Random springs in a harmonic square-kagome lattice: the zero-point energy

Atoms of mass 1 (A) and 2 (B) on the infinite square-kagome lattice (a square array of squares of A sites, whose facing sides form triangles with a shared tip B) have one displacement x each. An A site (2/3 of all) has 2 square bonds and 2 tip bonds, and a B site has 4 tip bonds. A bond costs ½K(x_i − x_j)², with K = 1 (square) and 1 (tip). Independently, with probability 1/5, each square bond has its stiffness multiplied by 3.
Bound the quantum ground-state energy per atom, e, with ħ = 1.

Bounds and ranges, including those in percent, are rounded outwards (lower ends down, upper ends up). Gaps and other percentages come from the printed bounds.

Let ξ = 1 or 3 be the factor on a square bond's stiffness, so that ξ_k = ⟨ξᵏ⟩ = 1.4, 2.6, 6.2, 17. With D the force-constant matrix in mass-weighted coordinates, e = ½ tr √D per atom. This is 0.86010 to 0.86014 if every ξ = 1, and 1.11073 to 1.11077 if every ξ = 3. It is jointly concave in the ξ's and, as a trace norm, jointly convex in their square roots. By Jensen's inequality, the uniform crystal with ξ = 1.4 gives e ≤ 0.9192, and that with ξ = 1.314 ≤ ⟨√ξ⟩² gives e ≥ 0.9069. Raising one ξ lowers D^(−1/2), and with it the slope of e in any other, so e is also concave in the probability. Two pure domains thus give e ≥ 4/5 × 0.86010 + 1/5 × 1.11073 ≥ 0.9102.

At most μ₀ = 1 mode per atom can have ω > 0. The moments μ_k = tr Dᵏ per atom are sums over closed walks on the springs. Staying on one has the weight K(1/m_i + 1/m_j), and stepping to another at the same atom ±K/m. Using one square bond j times brings a factor ξ_j:
μ₁ = 2 + (4/3)ξ₁ = 58/15
μ₂ = 16/3 + (16/3)ξ₁ + (8/3)ξ₂ + (4/3)ξ₁² = 1676/75
μ₃ = 16 + 18ξ₁ + 16ξ₂ + 8ξ₁² + (16/3)ξ₃ + 8ξ₁ξ₂ = 482/3
μ₄ = 154/3 + (176/3)ξ₁ + (208/3)ξ₂ + 32ξ₁² + (128/3)ξ₃ + 64ξ₁ξ₂ + (32/3)ξ₄ + (64/3)ξ₁ξ₃ + 12ξ₂² + (8/3)ξ₁²ξ₂ + (4/3)ξ₁⁴ = 1340.2848

Now 2e sums ω over the modes, and μ_k sums ω²ᵏ. By Hölder's inequality, e ≤ ½√(μ₀μ₁) ≤ 0.9832 and e ≥ ½√(μ₁³/μ₂) ≥ 0.8042. Polynomials that are nonnegative for ω ≥ 0 and have no odd power beyond ω, summed over the modes, do better:
(ω − 1.5)²(ω − 3)²(ω² + 9ω + 24.75) = ω⁶ − 27ω⁴ + 379.6875ω² − 820.125ω + 501.1875 ≥ 0, so 1640.25e ≤ 501.1875μ₀ + 379.6875μ₁ − 27μ₂ + μ₃, or e ≤ 0.9308.
ω(ω − 2)²(ω − 3)²(31ω³ + 310ω² + 1111ω + 1500) = 31ω⁸ − 842ω⁶ + 8623ω⁴ − 50004ω² + 54000ω ≥ 0, so 108000e ≥ 50004μ₁ − 8623μ₂ + 842μ₃ − 31μ₄, or e ≥ 0.8739.

Such polynomials with n double roots need the moments up to μ_2n, and the best roots are Gauss nodes. The moments are exact, from an expansion in the fluctuations of ξ with the listed number of terms.
n | μ_2n/μ_(2n−1) | terms | e ≥ | e ≤ | gap/upper bound | seconds from n − 1 to n
2 | 8.34 | 56 | 0.875 | 0.930 | 5.9% | 0.003
3 | 9.86 | 162 | 0.8942 | 0.9182 | 2.6% | 0.003
4 | 10.6 | 442 | 0.9033 | 0.9155 | 1.3% | 0.005
5 | 11.1 | 1080 | 0.9065 | 0.9140 | 0.82% | 0.008
6 | 11.5 | 2779 | 0.9084 | 0.9134 | 0.55% | 0.02
8 | 12.1 | 16762 | 0.91056 | 0.91280 | 0.25% | 0.1
10 | 12.5 | 94898 | 0.91131 | 0.91254 | 0.13% | 0.8
12 | 12.8 | 539369 | 0.91171 | 0.91242 | 0.078% | 5
14 | 13.1 | 2985225 | 0.91195 | 0.91236 | 0.045% | 33
In all, 0.91195 ≤ e ≤ 0.91236.

The random mixture lies 0.18% to 0.24% above two pure domains. At other probabilities, with n = 13:
probability | μ₁ | μ₂ | e ≥ | e ≤ | excess over domains
0.1 | 3.6 | 1384/75 | 0.88590 | 0.88643 | 0.07% to 0.15%
0.25 | 4 | 73/3 | 0.92475 | 0.92528 | 0.21% to 0.28%
0.5 | 14/3 | 104/3 | 0.98834 | 0.98885 | 0.29% to 0.35%
0.75 | 16/3 | 137/3 | 1.05029 | 1.05078 | 0.20% to 0.26%
0.9 | 86/15 | 3944/75 | 1.08661 | 1.08706 | 0.08% to 0.13%